Nine spin-polarized electrons on Haldane's sphere at 2l = 12 with softened Coulomb repulsion in the n = 1 level

N = 9 spin-polarized electrons share the 13 orbitals of one Landau level on a sphere, a finite shell with l = 6. That is the value 2l = (5/3) N − 3 of the Read–Rezayi ν = 3/5 state. With n_m the number of pairs of angular momentum 2l − m (m odd), and Haldane's pseudopotentials V_m as coefficients,
H = 0.2615 n₁ + 0.24 n₃ + 0.224 n₅ + 0.2128 n₇ + 0.2057 n₉ + 0.202 n₁₁.
These are the rounded values for 1/√(r² + 9) (in units of e²/εℓ) in the n = 1 Landau level, with r the chord in magnetic lengths ℓ and radius √5. There is no neutralizing background. Bound the ground-state energy E.

Bounds are rounded outwards (lower ones down, upper ones up), and the certificate's constant down. Gaps come from the printed numbers, and the shares of the excess are rounded to sum to 100%.

The 6 numbers n_m ≥ 0 sum to 36. Spread evenly over the pair states they give 8.455938, the mean energy of all 715 states. The occupations 0011111111100 of the L_z orbitals give E ≤ 8.411570. An unrestricted determinant (50 ms) gives E ≤ 8.404691. The best vector in 43 occupation states (9 ms) gives E ≤ 8.392395. Gaps to the best upper bound are given as shares of the 0.063543 gained below that mean.

Minimizing ⟨H⟩ over mean n_m, under conditions that every state obeys, bounds E from below. The rank-k density multipole has the square G_k = 9 + 2 Σ R_k(m) n_m ≥ 0, where the 6j symbol in R_k(m) = 13(−1)^m{6 6 12−m; 6 6 k} makes it a polynomial in x = (12 − m)(13 − m)/84 − 1: R₁ = x, R₂ = (84 x² + x − 28)/55. The four holes form h_m = n_m − (5/13) w_m ≥ 0 pairs in a channel of w_m states, so n₁ ≥ 115/13, n₃ ≥ 95/13, n₅ ≥ 75/13 and so on.
With G₁ alone, the minimum 8.360470 has n₃ = 315/17 and n₅ = 297/17, where R₁ ≈ 0.071, −0.333 and G₁ = 0. Dually, with rounded multipliers, every V_m ≥ 0.2371 + 0.0395 R₁, and Σ R_k n_m ≥ −4.5, so E ≥ 36·0.2371 − 4.5·0.0395 ≥ 8.357850.
With G₁ and G₂ alone, the minimum 8.389250 has n₁ ≈ 11.31, n₅ ≈ 15.85 and n₇ ≈ 8.84, where R₂ ≈ 0, −0.345, 0.110 and G₁ = G₂ = 0. Dually, again with rounded multipliers, every V_m ≥ 0.2384 + 0.0404 R₁ + 0.0028 R₂, so E ≥ 36·0.2384 − 4.5·0.0432 ≥ 8.388000.
With G₁, …, G₄ alone, the minimum 8.389850 has n₁ ≈ 10.96, n₅ ≈ 19.17, n₇ ≈ 4.07 and n₁₁ ≈ 1.80, where R₄ ≈ −0.485, 0.065, −0.443, 0.762 and G₁ = G₂ = G₄ = 0.
With G₁, …, G₅ alone, the minimum 8.390341 has n₁ ≈ 9.53, n₃ = 72/13, n₅ ≈ 12.26, n₇ ≈ 5.49 and n₉ ≈ 3.18, where R₅ ≈ −0.370, 0.263, −0.377, 0.211, 0.325 and G₁ = G₂ = G₄ = G₅ = 0.
Each row gives the bound, and the multipole that its minimum violates most, both from unrounded n_m.
conditions | E ≥ | gap | worst multipole | time
G_k, k ≤ 1 | 8.360470 | 50% | G₂ = −22 | <1 ms
G_k, k ≤ 2 | 8.389250 | 4.9% | G₄ = −7.7 | <1 ms
G_k, k ≤ 3 | 8.389250 | 4.9% | G₄ = −7.7 | <1 ms
G_k, k ≤ 4 | 8.389850 | 4.0% | G₅ = −14 | <1 ms
G_k, k ≤ 5 | 8.390341 | 3.2% | G₉ = −0.21 | <1 ms
G_k, k ≤ 6 | 8.390341 | 3.2% | G₉ = −0.21 | <1 ms
G_k, k ≤ 8 | 8.390341 | 3.2% | G₉ = −0.21 | <1 ms
G_k, k ≤ 10 | 8.390341 | 3.2% | all ≥ 0 | <1 ms
all G_k, holes | 8.391022 | 2.2% | all ≥ 0 | 1 ms
Onsager's choice, subtracting the potential's own multipole expansion, gives 8.388268 (gap 6.5%).

A rounded certificate for the full linear program subtracts
0.01939 G₁ + 0.00061 G₉ + 0.00195 h₁ + 0.00171 h₉ + 0.00236 h₁₁
from H, leaving the constant −0.15542308 and pair energies ≥ 0.23739755. So E ≥ 36·0.23739755 − 0.15542308 ≥ 8.390888. The best trial state's excess of 0.001507 over that sits, by unrounded values, in G₉ (66%), h₉ (21%) and n₇ (5%), with the other 8% in smaller terms. The unrounded certificate, which isn't printed, proves the stronger 8.391022.

For cubic O, O†O + OO† has no three-body part, so it constrains the n_m too. Its positivity for O = a†a†a† (T1: 13 blocks up to 2×2, 20 ms) leaves the bound as it is. Adding O = a†a†a (T2: 17 blocks up to 6×6, 40 ms) gives 8.392314 (gap 0.13%). In all, 8.392314 ≤ E ≤ 8.392395, with the lower bound from the run with T2, whose own certificate isn't printed.

The mean n_m at each optimum, and the structure factor from all the unrounded n_m (uncertified):
m | x | spread evenly | linear program | + T1, T2 | best trial
1 | 0.57 | 10.62 | 8.85 | 8.85 | 8.85
3 | 0.07 | 8.77 | 7.61 | 8.50 | 8.50
5 | −0.33 | 6.92 | 11.08 | 9.10 | 9.15
7 | −0.64 | 5.08 | 4.62 | 5.58 | 5.46
9 | −0.86 | 3.23 | 2.69 | 2.82 | 2.88
11 | −0.98 | 1.38 | 1.15 | 1.15 | 1.17
G_k/9 for k = 1, …, 12, linear program: 0, 0.01, 0.95, 0.51, 0.04, 0.54, 0.79, 0.35, 0, 0.09, 0.31, 0.42.
+ T1, T2: 0.00, 0.11, 0.80, 0.45, 0.31, 0.50, 0.49, 0.35, 0.19, 0.14, 0.26, 0.40.
Best trial: 0.00, 0.11, 0.79, 0.47, 0.30, 0.49, 0.51, 0.35, 0.18, 0.15, 0.26, 0.39.

Adding ⟨H⟩ ≤ 8.392402 (just above the upper bound) and extremizing each quantity proves that every ground state has 8.84 ≤ ⟨n₁⟩ ≤ 8.93, 8.26 ≤ ⟨n₃⟩ ≤ 8.61, 7.00 ≤ ⟨G₃⟩ ≤ 7.30 and G₁ ≤ 0.0045. As L(L + 1) = 42 G₁, its angular momentum is L = 0, out of a possible 18.